Low levels of a sum of two powers, bounded by tangent power laws

In the continuum in three dimensions, H = −∇² + V(r) (ħ = 1, mass ½), with V(r) = r − 4/√r. A level (n,ℓ) has n radial nodes and angular momentum ℓ. Bound (0,0), (0,1), (0,3), (2,0), (1,2), (0,4), (2,1), (1,3) and (3,0), with errors relative to each level's kinetic energy.

Bounds are rounded outwards (lower ones down, upper ones up). Errors and gaps come from the printed numbers.

Here V′ = 2/r^(3/2) + 1 is positive, and V″ = −3/r^(5/2). If V is a convex function of h(r), each tangent c + a h lies below V and bounds every level from below, by min–max. Concavity gives upper bounds. Any contact radius t is valid. The tables round the best t, and give the tangent's a and c, the level in the potential a h, and the bound that results. Errors are measured from the middle of the node count's intervals, in the last table.

For h = −1/r, rV″ + 2V′ = 1/r^(3/2) + 2 is positive, so V is convex in h. Then a = 2√t + t² and c = 2t − 2/√t. The Coulomb levels give E ≥ c − 0.25a²/N², with N = n + ℓ + 1. This is best where t³V′ = 2t^(3/2) + t³ equals 2N².
level | N | t | a | c | level of a h | lower | error
(0,0) | 1 | 0.81 | 2.4561 | −0.6022 | −1.5081 | −2.12 | 36%
(0,1) | 2 | 1.59 | 5.050 | 1.59390 | −1.59391 | −0.01 | 24%
(0,3) | 4 | 2.8 | 11.1866 | 4.4048 | −1.9553 | 2.44 | 15%
(2,0) | 3 | 2.2 | 7.806 | 3.052 | −1.693 | 1.35 | 72%
(1,2) | 4 | 2.8 | 11.1866 | 4.4048 | −1.9553 | 2.44 | 39%
(0,4) | 5 | 3.4 | 15.248 | 5.715 | −2.325 | 3.39 | 12%
(2,1) | 4 | 2.8 | 11.1866 | 4.4048 | −1.9553 | 2.44 | 60%
(1,3) | 5 | 3.4 | 15.248 | 5.715 | −2.325 | 3.39 | 33%
(3,0) | 4 | 2.8 | 11.1866 | 4.4048 | −1.9553 | 2.44 | 77%

For h = r², rV″ − V′ = −5/r^(3/2) − 1 is negative, so V is concave in h. Then a = 1/t^(5/2) + 0.5/t and c = 0.5t − 5/√t. The oscillator gives E ≤ c + M√a, with M = 4n + 2ℓ + 3. This is best where t³V′ = 2t^(3/2) + t³ equals 0.5M².
level | M | t | a | c | level of a h | upper | error
(0,0) | 3 | 1.22 | 1.0181 | −3.9168 | 3.0270 | −0.88 | 41%
(0,1) | 5 | 1.93 | 0.4523 | −2.634 | 3.363 | 0.73 | 20%
(0,3) | 9 | 3.1 | 0.2204 | −1.290 | 4.225 | 2.94 | 9.1%
(2,0) | 11 | 3.6 | 0.17956 | −0.835 | 4.661 | 3.83 | 37%
(1,2) | 11 | 3.6 | 0.17956 | −0.835 | 4.661 | 3.83 | 21%
(0,4) | 11 | 3.6 | 0.17956 | −0.835 | 4.661 | 3.83 | 7.0%
(2,1) | 13 | 4.1 | 0.1513 | −0.419 | 5.057 | 4.64 | 29%
(1,3) | 13 | 4.1 | 0.1513 | −0.419 | 5.057 | 4.64 | 17%
(3,0) | 15 | 4.5 | 0.1344 | −0.107 | 5.499 | 5.40 | 34%

For h = −1/√r, rV″ + 3V′/2 = 1.5 is positive, so V is convex in h. Then a = 4 + 2t^(3/2) and c = 3t. By scaling, E ≥ c + ε a^(4/3), where ε is a node-count bound for −∇² − 1/√r.
level | ε | t | a | c | level of a h | lower | error
(0,0) | −0.43805 | 0.91 | 5.736 | 2.730 | −4.498 | −1.77 | 14%
(0,1) | −0.28662 | 1.67 | 8.316 | 5.010 | −4.829 | 0.18 | 13%
(0,3) | −0.18401 | 2.9 | 13.877 | 8.700 | −6.136 | 2.56 | 9.0%
(2,0) | −0.19756 | 2.7 | 12.873 | 8.1000 | −5.9604 | 2.13 | 38%
(1,2) | −0.17682 | 3 | 14.3923 | 9.0000 | −6.1902 | 2.80 | 24%
(0,4) | −0.15918 | 3.4 | 16.5386 | 10.200 | −6.707 | 3.49 | 7.7%
(2,1) | −0.16942 | 3.2 | 15.45 | 9.600 | −6.519 | 3.08 | 34%
(1,3) | −0.15424 | 3.5 | 17.096 | 10.500 | −6.793 | 3.70 | 21%
(3,0) | −0.16171 | 3.4 | 16.539 | 10.200 | −6.814 | 3.38 | 42%

For h = r, V″ = −3/r^(5/2) is negative, so V is concave in h. Then a = 2/t^(3/2) + 1 and c = −6/√t. By scaling, E ≤ c + ε a^(2/3), where ε is a node-count bound for −∇² + r.
level | ε | t | a | c | level of a h | upper | error
(0,0) | 2.3382 | 1.12 | 2.6873 | −5.669 | 4.520 | −1.14 | 25%
(0,1) | 3.3613 | 1.84 | 1.801 | −4.423 | 4.976 | 0.56 | 9.8%
(0,3) | 5.051 | 3 | 1.3849 | −3.4641 | 6.2756 | 2.812 | 3.0%
(2,0) | 5.5206 | 3.3 | 1.3336 | −3.303 | 6.689 | 3.39 | 17%
(1,2) | 5.6298 | 3.4 | 1.319 | −3.254 | 6.771 | 3.52 | 7.8%
(0,4) | 5.7945 | 3.5 | 1.30544 | −3.2071 | 6.9213 | 3.715 | 2.0%
(2,1) | 6.2077 | 3.8 | 1.270 | −3.078 | 7.280 | 4.21 | 11%
(1,3) | 6.3322 | 3.9 | 1.2597 | −3.038 | 7.386 | 4.35 | 5.4%
(3,0) | 6.7868 | 4.2 | 1.2324 | −2.928 | 7.801 | 4.88 | 14%

A validated node count gives the true levels. They are shown with the gap between the best bounds above, the uncertified kinetic energy and mean radius, and the local power 1 + rV″/V′ there:
level | E between | envelope gap | ⟨T⟩ | ⟨r⟩ | power
(0,0) | −1.543 and −1.542 | 39% | 1.61 | 1.10 | 0.05
(0,1) | 0.393 and 0.394 | 22% | 1.70 | 1.83 | 0.33
(0,3) | 2.7487 and 2.7488 | 12% | 2.10 | 3.02 | 0.59
(2,0) | 2.991 and 2.992 | 55% | 2.29 | 3.29 | 0.62
(1,2) | 3.342 and 3.343 | 31% | 2.29 | 3.40 | 0.64
(0,4) | 3.6676 and 3.6677 | 9.7% | 2.31 | 3.53 | 0.65
(2,1) | 3.927 and 3.928 | 46% | 2.48 | 3.78 | 0.68
(1,3) | 4.216 and 4.217 | 26% | 2.49 | 3.89 | 0.69
(3,0) | 4.497 and 4.498 | 56% | 2.66 | 4.16 | 0.71

Of the eight steps between these levels in order of energy, the envelopes prove (0,0) < (0,1) and (0,1) < (0,3). Convexity in −1/r itself (Baumgartner–Grosse–Martin) puts (1,2) above (0,3), (2,1) above (1,2), (1,3) above (0,4) and (3,0) above (2,1), in fact by 0.59, 0.59, 0.55 and 0.57. Concavity in r² puts (2,0) below (1,2), (1,2) below (0,4) and (2,1) below (1,3), in fact by 0.35, 0.33 and 0.29.